Ising chain, with J₁, J₂, K, L and h

An infinite chain has spins σ = ±1. The energy is the sum over i of w = J₁σᵢ₋₁σᵢ + J₂σᵢ₋₂σᵢ + Kσᵢ₋₃σᵢ₋₁σᵢ + Lσᵢ₋₄σᵢ₋₃σᵢ₋₁σᵢ − hσᵢ. Bound the least energy per site, E₀, over all sequences, for (J₁, J₂, K, L, h) = (8, −7, 8, 2, 15) and (3, 9, 5, 1, 15).

A sequence is a walk v → v′ on 16 states, the last four symbols, and w(x) is the cost of appending x. For any function u, u(v′) − u(v) telescopes, so E₀ ≥ min [w + u(v′) − u(v)] over all steps. Any cycle's mean cost is an upper bound, and the best u reaches the minimum mean cycle.

For (8, −7, 8, 2, 15), no step is cheaper than appending + to +++−, so E₀ ≥ −8 − 7 − 8 − 2 − 15 = −40. Howard's policy iteration chooses one step p from each state, at first the cheapest. It keeps the best cycle, reroutes the states that miss it, and solves u(v) = w − (cycle mean) + u(v′) along p. The next round takes the steps of least w + u(v′). The table gives each round's p, after rerouting, and its u.

v | w(+) | w(−) | p₁ | u₁ | p₂ | u₂
++++ | −4 | 4 | − | −7 | − | 52/3
+++− | −40 | 40 | + | −24 | + | 0
++−+ | 10 | −10 | − | 3 | − | 80/3
++−− | −26 | 26 | + | −19 | + | 16/3
+−++ | −24 | 24 | + | −13 | + | 32/3
+−+− | −20 | 20 | + | 0 | + | 70/3
+−−+ | −10 | 10 | + | −6 | + | 18
+−−− | −6 | 6 | + | 5 | + | 88/3
−+++ | −8 | 8 | + | −2 | − | 64/3
−++− | −36 | 36 | + | −20 | + | 4
−+−+ | 6 | −6 | − | 7 | + | 30
−+−− | −22 | 22 | + | −15 | + | 28/3
−−++ | −20 | 20 | + | −9 | + | 44/3
−−+− | −24 | 24 | + | −4 | + | 58/3
−−−+ | −6 | 6 | + | −2 | + | 22
−−−− | −10 | 10 | + | 1 | + | 76/3

Gaps are relative to the full range of the energy per site, from the minimum to the maximum mean cycle, 82/3.
Round 1: repeating (+−) gives E₀ ≤ −13. A worst step, −+++ → +++−, gives E₀ ≥ 8 − 24 + 2 = −14, a gap of 3.7%.
Round 2: repeating (+−+++−) gives E₀ ≤ −40/3. Take u = u₂. Then no excess Δ = w + u(v′) − u(v) + 40/3 is negative:

v | u | Δ(+) | Δ(−)
++++ | 52/3 | 28/3 | 0
+++− | 0 | 0 | 176/3
++−+ | 80/3 | 22/3 | 0
++−− | 16/3 | 0 | 190/3
+−++ | 32/3 | 0 | 92/3
+−+− | 70/3 | 0 | 58/3
+−−+ | 18 | 0 | 74/3
+−−− | 88/3 | 0 | 46/3
−+++ | 64/3 | 4/3 | 0
−++− | 4 | 0 | 152/3
−+−+ | 30 | 0 | 2/3
−+−− | 28/3 | 0 | 166/3
−−++ | 44/3 | 0 | 68/3
−−+− | 58/3 | 0 | 82/3
−−−+ | 22 | 0 | 50/3
−−−− | 76/3 | 0 | 70/3

Δ vanishes along +−+− → −+−+ → +−++ → −+++ → +++− → ++−+ → +−+−, which repeats (+++−+−), so E₀ = (J₂ − J₁ − K − L − h)/3 = −40/3. No other cycle ties. A cheapest fault, …(+++−+−) +− (+++−+−)…, pays 2/3 on −+−+ → +−+−. Now vary h ≥ 0 alone. As E₀ is concave, certificates at the crossings and limits (not shown) prove the whole table.

a ground state | E₀ | range
(+−) | −13 | 0 ≤ h ≤ 14
(+++−+−) | (−25 − h)/3 | 14 ≤ h ≤ 17
(++++−+−) | (−47 − 3h)/7 | 17 ≤ h ≤ 24
(++++−) | (−13 − 3h)/5 | 24 ≤ h ≤ 34
(+) | 11 − h | h ≥ 34

For (3, 9, 5, 1, 15), no step is cheaper than appending + to ++−−, so E₀ ≥ −3 − 9 − 5 − 1 − 15 = −33.

v | w(+) | w(−) | p₁ | u₁ | p₂ | u₂
++++ | 3 | −3 | − | 7 | − | 38/5
+++− | −15 | 15 | + | 0 | − | 0
++−+ | −15 | 15 | + | 5 | + | 34/5
++−− | −33 | 33 | + | −28 | + | −128/5
+−++ | −9 | 9 | + | 10 | + | 56/5
+−+− | −3 | 3 | + | 10 | − | −10
+−−+ | −27 | 27 | + | −5 | + | −16/5
+−−− | −21 | 21 | + | −14 | + | −58/5
−+++ | 1 | −1 | − | 9 | − | 48/5
−++− | −13 | 13 | + | 2 | − | −2
−+−+ | −17 | 17 | + | 3 | + | 24/5
−+−− | −31 | 31 | + | −26 | + | −118/5
−−++ | −7 | 7 | + | 12 | + | 66/5
−−+− | −5 | 5 | + | 8 | − | −8
−−−+ | −25 | 25 | + | −3 | + | −6/5
−−−− | −23 | 23 | + | −16 | + | −68/5

Gaps are relative to the full range, 168/5.
Round 1: repeating (+++−) gives E₀ ≤ −10. The worst step, +−+− → −+−−, gives E₀ ≥ 3 − 26 − 10 = −33, a gap of 68%.
Round 2: repeating (−+++−) gives E₀ ≤ −53/5. Take u = u₂. Then no excess Δ = w + u(v′) − u(v) + 53/5 is negative:

v | u | Δ(+) | Δ(−)
++++ | 38/5 | 68/5 | 0
+++− | 0 | 12/5 | 0
++−+ | 34/5 | 0 | 44/5
++−− | −128/5 | 0 | 288/5
+−++ | 56/5 | 0 | 32/5
+−+− | −10 | 112/5 | 0
+−−+ | −16/5 | 0 | 164/5
+−−− | −58/5 | 0 | 148/5
−+++ | 48/5 | 48/5 | 0
−++− | −2 | 32/5 | 0
−+−+ | 24/5 | 0 | 64/5
−+−− | −118/5 | 0 | 268/5
−−++ | 66/5 | 0 | 12/5
−−+− | −8 | 92/5 | 0
−−−+ | −6/5 | 0 | 144/5
−−−− | −68/5 | 0 | 168/5

Δ vanishes along ++−− → +−−+ → −−++ → −+++ → +++− → ++−−, which repeats (+++−−), so E₀ = (J₁ − 3J₂ − 3K + L − h)/5 = −53/5. No other cycle ties. A cheapest fault, …(+++−−) ++−− (+++−−)…, pays 12/5 on −−++ → −++−. Now vary J₂ alone.

a ground state | E₀ | range
(+) | J₂ − 6 | J₂ ≤ −5
(++++−) | (J₂ − 50)/5 | −5 ≤ J₂ ≤ 0
(+++−) | −10 | 0 ≤ J₂ ≤ 8
(+++−−) | (−26 − 3J₂)/5 | 8 ≤ J₂ ≤ 21/2
(++−−) | −1 − J₂ | J₂ ≥ 21/2